Exactly solvable pieces for the SU(3) Heisenberg model on a bond-depleted body-centred cubic lattice, J = (1, 3/4, 1)

SU(3) spins, each with three colours, sit on an infinite body-centred cubic lattice with 1/4 of its bonds removed. Its 3D cell has four sites (A, B1, B2, C), and B1(0,1,0) is B1 shifted by (0,1,0) cells. Each cell's twelve bonds form three symmetry classes:
class 1, J₁ = 1: A–B1, A–B1(0,1,0), A–B2, A–B2(1,1,1) (making sheets)
class 2, J₂ = 3/4: A–B1(0,0,−1), A–B1(1,1,0), A–B2(1,0,0), A–B2(1,1,0) (making sheets)
class 3, J₃ = 1: B1–C, B1–C(1,1,1), B2–C, B2–C(0,1,0) (making sheets)
H = Σ J Pᵢⱼ counts each bond once, and Pᵢⱼ swaps two sites' colours. Bound the ground-state energy per site, e.

Decimal bounds are rounded outwards (lower ones down, upper ones up). Gaps and percentages come from the printed numbers.

Let pₖ be the mean of ⟨P⟩ over class k. The classes have 1, 1 and 1 bonds per site, so e = p₁ + (3/4)p₂ + p₃. An operator inequality on a small piece, averaged over its symmetry copies, constrains p₁, p₂ and p₃ in any state. Minimizing e under such constraints gives a lower bound. A piece's sites are numbered as listed. The sum C of all swaps within a set equals Σ (column − row) over the boxes of its Young diagram, which has at most three rows, and subsets' diagrams combine by the Littlewood–Richardson rule. Diagrams are given by row lengths, in the order of the C terms.

Single bonds allow −1 ≤ p₁, p₂, p₃ ≤ 1, so e ≥ −11/4, with the optimum p = (−1, −1, −1).

Stars.
(a) On the four-arm star {A, B1, B2, B1(0,1,0), B2(1,1,1)}, P₁₂+P₁₃+P₁₄+P₁₅ = C(1…5) − C(2…5) has minimum −2, at [2,2,1] [2,2] (C = −2, 0) and [3,1,1] [3,1] (C = 0, 2), and next −1, at [4,1] [4] (C = 5, 6). Its four bonds of class 1 give 4p₁ ≥ −2, which the last optimum's −4 violates.
(b) The four-arm star {C, B1, B2, B2(0,−1,0), B1(−1,−1,−1)} has the levels of (a). Its four bonds of class 3 give 4p₃ ≥ −2, which the last optimum's −4 violates.
(c) On the six-arm star {B1, A, C, A(0,−1,0), A(0,0,1), A(−1,−1,0), C(1,1,1)}, P₁₂+P₁₃+P₁₄+P₁₅+P₁₆+P₁₇ = C(1…7) − C(2…7) has minimum −2, at [3,3,1] [3,3] (C = 1, 3), [4,2,1] [4,2] (C = 3, 5) and [5,1,1] [5,1] (C = 7, 9), and next −1. Its bonds 1–2, 1–4 (class 1), 1–5, 1–6 (class 2) and 1–3, 1–7 (class 3) give 2p₁ + 2p₂ + 2p₃ ≥ −2, which the last optimum's −6 violates.
By (a), (b) and (c), e = (1/16)(4p₁) + (1/16)(4p₃) + (3/8)(2p₁ + 2p₂ + 2p₃) ≥ −1/8 − 1/8 − 3/4 = −1, now at p = (−1/2, 0, −1/2).

Complete multipartite pieces.
(d) On the square {A, C, B1, B2} (opposite corners first), P₁₃+P₁₄+P₂₃+P₂₄ = C(1…4) − C(3,4) − C(1,2) has minimum −2, at [2,1,1] [2] [1,1] (C = −2, 1, −1) and [2,2] [2] [2] (C = 0, 1, 1), up to swapping like groups of sites, and next 0, for example at [2,1,1] [1,1] [1,1] (C = −2, −1, −1). Its bonds 1–3, 1–4 (class 1) and 2–3, 2–4 (class 3) give 2p₁ + 2p₃ ≥ −2, which the last optimum's −2 just meets.
They gain nothing, as p = (−1/2, 0, −1/2) still satisfies all 4 inequalities kept for these pieces. The others aren't listed here.

Trial states give upper bounds.
A group of n sites, antisymmetrized in n colours, has P = −1 inside. Between groups of n and m sites with s colours in common, ⟨P⟩ = s/(nm).
Colour {A, B2} with 1,2, {B1, C} with 1,3, {A(0,0,1), B2(0,0,1)} with 2,3, {B1(0,0,1), C(0,0,1)} with 1,2, {A(0,0,2), B2(0,0,2)} with 1,3 and {B1(0,0,2), C(0,0,2)} with 2,3, and repeat by (1,1,0), (1,−1,1) and (0,1,1). Then p₁ = (3 × (−1) + 9 × 1/4)/12 = −1/16, p₂ = (9 × 1/4 + 3 × 1/2)/12 = 5/16 and p₃ = (3 × (−1) + 9 × 1/4)/12 = −1/16, so e ≤ 7/64 < 0.1094.
Colour {A, B1, C} with 1,2,3, {B2, B1(0,1,0), C(0,1,0)} with 1,2,3, {A(0,0,1), A(1,1,2), B2(1,1,2)} with 1,2,3 and {B1(0,0,1), B2(0,0,1), C(0,0,1)} with 1,2,3, and repeat by (1,1,0), (1,−1,1) and (0,1,1). Then p₁ = (3 × (−1) + 9 × 1/3)/12 = 0, p₂ = 1/3 and p₃ = (5 × (−1) + 7 × 1/3)/12 = −2/9, so e ≤ 1/36 < 0.0278.
Random colours have e = 11/12, and the second state gains 8/9 on that.

Each row keeps the pieces above it, except in the last column. Gaps run from the exact fractions above to the 1/36 of the second state, relative to that gain.
pieces added | inequalities kept for these pieces (the strongest for each left side) | e ≥ | gap | e ≥ from these and single bonds
single bonds | 6 | −2.7500 | 313% | −2.7500
stars | 18 | −1.0000 | 116% | −1.0000
complete multipartite pieces | 4 | −1.0000 | 116% | −1.3750
The last column also rests on:
  2p₁ + 2p₂ ≥ −2, from equal weights on the square {A, A(1,0,0), B2(1,0,0), B1(1,1,0)} (opposite corners first)
  2p₂ + 2p₃ ≥ −2, from equal weights on the square {A, C(1,1,0), B1(0,0,−1), B2(1,0,0)} (opposite corners first)
  for complete multipartite pieces, e = (5/16)(2p₁ + 2p₃) + (3/16)(2p₁ + 2p₂) + (3/16)(2p₂ + 2p₃) ≥ −5/8 − 3/8 − 3/8 = −11/8
Of the inequalities kept in all rows together, 16 aren't printed above, as no bound in the table needs them.

So −1.0000 ≤ e ≤ 0.0278. The second state leaves slack 2 in (a), 10/9 in (b) and 20/9 in (c). Multiplied by 1/16, 1/16 and 3/8, that is 12%, 7% and 81% of the gap of 37/36. With e ≤ 1/36, single bonds and the lettered inequalities force p₁ ≥ −0.500; p₃ ≥ −0.500.

With unweighted pieces alone, the bound depends on the number of colours as follows:
colours | inequalities that decide | e ≥
2 | 4p₁ ≥ −1 (four-arm star); 4p₃ ≥ −1 (four-arm star); 2p₁ + 2p₂ + 2p₃ ≥ −1 (six-arm star) | −1/2
3 | 4p₁ ≥ −2 (four-arm star); 4p₃ ≥ −2 (four-arm star); 2p₁ + 2p₂ + 2p₃ ≥ −2 (six-arm star) | −1
4 | 4p₁ ≥ −3 (four-arm star); 4p₃ ≥ −3 (four-arm star); 2p₁ + 2p₂ + 2p₃ ≥ −3 (six-arm star) | −3/2
5 | p₁ ≥ −1 (bond); p₃ ≥ −1 (bond); 2p₁ + 2p₂ + 2p₃ ≥ −4 (six-arm star) | −2
6 | p₁ ≥ −1 (bond); p₃ ≥ −1 (bond); 4p₁ + 4p₂ ≥ −5 (eight-arm star) | −35/16
8 | p₁ ≥ −1 (bond); p₃ ≥ −1 (bond); 4p₁ + 4p₂ ≥ −7 (eight-arm star) | −41/16